The minimal polynomial of five Pauli strings on two qubits

Each site has a spin ½ with Pauli matrices X, Y, Z, and a string is a product of these. Without writing a matrix, find the lowest eigenvalue E₀ of
  (a) H = Z₁ − 2Z₂ − 2X₁X₂ + 2Z₁Z₂ − X₁Y₂
  (b) H = −Z₁ + 2Z₂ − 3X₁X₂ − 3Z₁Z₂ + 2X₁Y₂
  (c) H = −4Z₁ − 3Z₂ + X₁X₂ + 4Z₁Z₂ − X₁Y₂

(a) In H², only commuting pairs leave cross terms:
  2(Z₁)(−2Z₂) = −4Z₁Z₂
  2(Z₁)(2Z₁Z₂) = 4Z₂
  2(−2Z₂)(2Z₁Z₂) = −8Z₁
  2(−2X₁X₂)(2Z₁Z₂) = 8Y₁Y₂
  2(2Z₁Z₂)(−X₁Y₂) = −4Y₁X₂
Multiplying on,
  H² = 14 − 4Z₁Z₂ − 4Y₁X₂ + 4Z₂ + 8Y₁Y₂ − 8Z₁
  H³ = −24 + 30Z₁ − 48Z₂ − 44X₁X₂ + 68Z₁Z₂ − 22X₁Y₂ − 8Y₁Y₂ + 4Y₁X₂
  H⁴ = 372 − 176Z₁Z₂ − 112Y₁X₂ + 176Z₂ + 224Y₁Y₂ + 32X₁Y₂ − 256Z₁ + 64X₁X₂

Try H⁴ = a + bH + cH² + dH³. Four of the coefficients require
  X₁X₂: −2b − 44d = 64
  Y₁X₂: −4c + 4d = −112
  constant: a + 14c − 24d = 372
  Z₁Z₂: 2b − 4c + 68d = −176
The only solution is a = −20, b = −32, c = 28, d = 0, and it fits every string. No lower degree works, so the eigenvalues are exactly the roots of x⁴ − 28x² + 32x + 20 = (x² + 4x − 10)(x² − 4x − 2). The factor x² + 4x − 10 first vanishes at −2 − √14 ≈ −5.74 and x² − 4x − 2 first vanishes at 2 − √6 ≈ −0.45. The lowest root is −2 − √14 ≈ −5.7417.

Dividing out that root leaves q(x) = x³ + (−2 − √14)x² + (−10 + 4√14)x − 4 + 2√14, with q(E₀) = −224 − 48√14, and the projector on the lowest level is
  q(H)/q(E₀) = (1/4)[1 − (3√14/14)Z₁ + (3√14/14)Z₂ + (√14/7)X₁X₂ − Z₁Z₂ + (√14/14)X₁Y₂ − (√14/14)Y₁X₂ + (√14/7)Y₁Y₂].
Its trace is 4·(1/4) = 1, the number of ground states, and each coefficient in the bracket is that string's mean over them. As a check, ⟨H⟩ = −3√14/14 − 2·(3√14/14) − 2·(√14/7) + 2·(−1) − √14/14 = −2 − √14.

(b) The cross terms are
  2(−Z₁)(2Z₂) = −4Z₁Z₂
  2(−Z₁)(−3Z₁Z₂) = 6Z₂
  2(2Z₂)(−3Z₁Z₂) = −12Z₁
  2(−3X₁X₂)(−3Z₁Z₂) = −18Y₁Y₂
  2(−3Z₁Z₂)(2X₁Y₂) = −12Y₁X₂
Multiplying on,
  H² = 27 − 4Z₁Z₂ − 12Y₁X₂ + 6Z₂ − 18Y₁Y₂ − 12Z₁
  H³ = 36 − 53Z₁ + 94Z₂ − 135X₁X₂ − 189Z₁Z₂ + 90X₁Y₂ − 12Y₁Y₂ − 8Y₁X₂
  H⁴ = 1393 − 360Z₁Z₂ − 648Y₁X₂ + 420Z₂ − 972Y₁Y₂ + 96X₁Y₂ − 696Z₁ − 144X₁X₂

Try H⁴ = a + bH + cH² + dH³. Four of the coefficients require
  X₁X₂: −3b − 135d = −144
  Y₁X₂: −12c − 8d = −648
  constant: a + 27c + 36d = 1393
  Z₁Z₂: −3b − 4c − 189d = −360
The only solution is a = −65, b = 48, c = 54, d = 0, which fits every string and gives x⁴ − 54x² − 48x + 65 = (x² − 6x − 13)(x² + 6x − 5). The factor x² + 6x − 5 first vanishes at −3 − √14 ≈ −6.74 and x² − 6x − 13 first vanishes at 3 − √22 ≈ −1.69. The lowest root is −3 − √14 ≈ −6.7417.

Now q(x) = x³ + (−3 − √14)x² + (−31 + 6√14)x − 39 + 13√14, with q(E₀) = −336 − 56√14, and
  q(H)/q(E₀) = (1/4)[1 − (√14/14)Z₁ − (√14/14)Z₂ + (3√14/14)X₁X₂ + Z₁Z₂ − (√14/7)X₁Y₂ − (√14/7)Y₁X₂ − (3√14/14)Y₁Y₂].
Its trace is 4·(1/4) = 1. As a check, ⟨H⟩ = √14/14 + 2·(−√14/14) − 3·(3√14/14) − 3 + 2·(−√14/7) = −3 − √14.

(c) The cross terms are
  2(−4Z₁)(−3Z₂) = 24Z₁Z₂
  2(−4Z₁)(4Z₁Z₂) = −32Z₂
  2(−3Z₂)(4Z₁Z₂) = −24Z₁
  2(X₁X₂)(4Z₁Z₂) = −8Y₁Y₂
  2(4Z₁Z₂)(−X₁Y₂) = −8Y₁X₂
Multiplying on,
  H² = 43 + 24Z₁Z₂ − 8Y₁X₂ − 32Z₂ − 8Y₁Y₂ − 24Z₁
  H³ = 288 − 372Z₁ − 321Z₂ + 75X₁X₂ + 388Z₁Z₂ − 75X₁Y₂ − 24Y₁Y₂ − 24Y₁X₂
  H⁴ = 4153 + 3600Z₁Z₂ − 688Y₁X₂ − 3904Z₂ − 688Y₁Y₂ − 384X₁Y₂ − 3600Z₁ + 384X₁X₂

Try H⁴ = a + bH + cH² + dH³. Four of the coefficients require
  X₁X₂: b + 75d = 384
  Y₁X₂: −8c − 24d = −688
  constant: a + 43c + 288d = 4153
  Z₁Z₂: 4b + 24c + 388d = 3600
The only solution is a = 455, b = 384, c = 86, d = 0, which fits every string and gives x⁴ − 86x² − 384x − 455 = (x² − 8x − 35)(x² + 8x + 13). The factor x² + 8x + 13 first vanishes at −4 − √3 ≈ −5.73 and x² − 8x − 35 first vanishes at 4 − √51 ≈ −3.14. The lowest root is −4 − √3 ≈ −5.7321.

Now q(x) = x³ + (−4 − √3)x² + (−67 + 8√3)x − 140 + 35√3, with q(E₀) = −96 − 32√3, and
  q(H)/q(E₀) = (1/4)[1 + (√3/3)Z₁ − (√3/3)Z₂ − (√3/3)X₁X₂ − Z₁Z₂ + (√3/3)X₁Y₂ − (√3/3)Y₁X₂ − (√3/3)Y₁Y₂].
Its trace is 4·(1/4) = 1. As a check, ⟨H⟩ = −4·(√3/3) − 3·(−√3/3) − √3/3 + 4·(−1) − √3/3 = −4 − √3.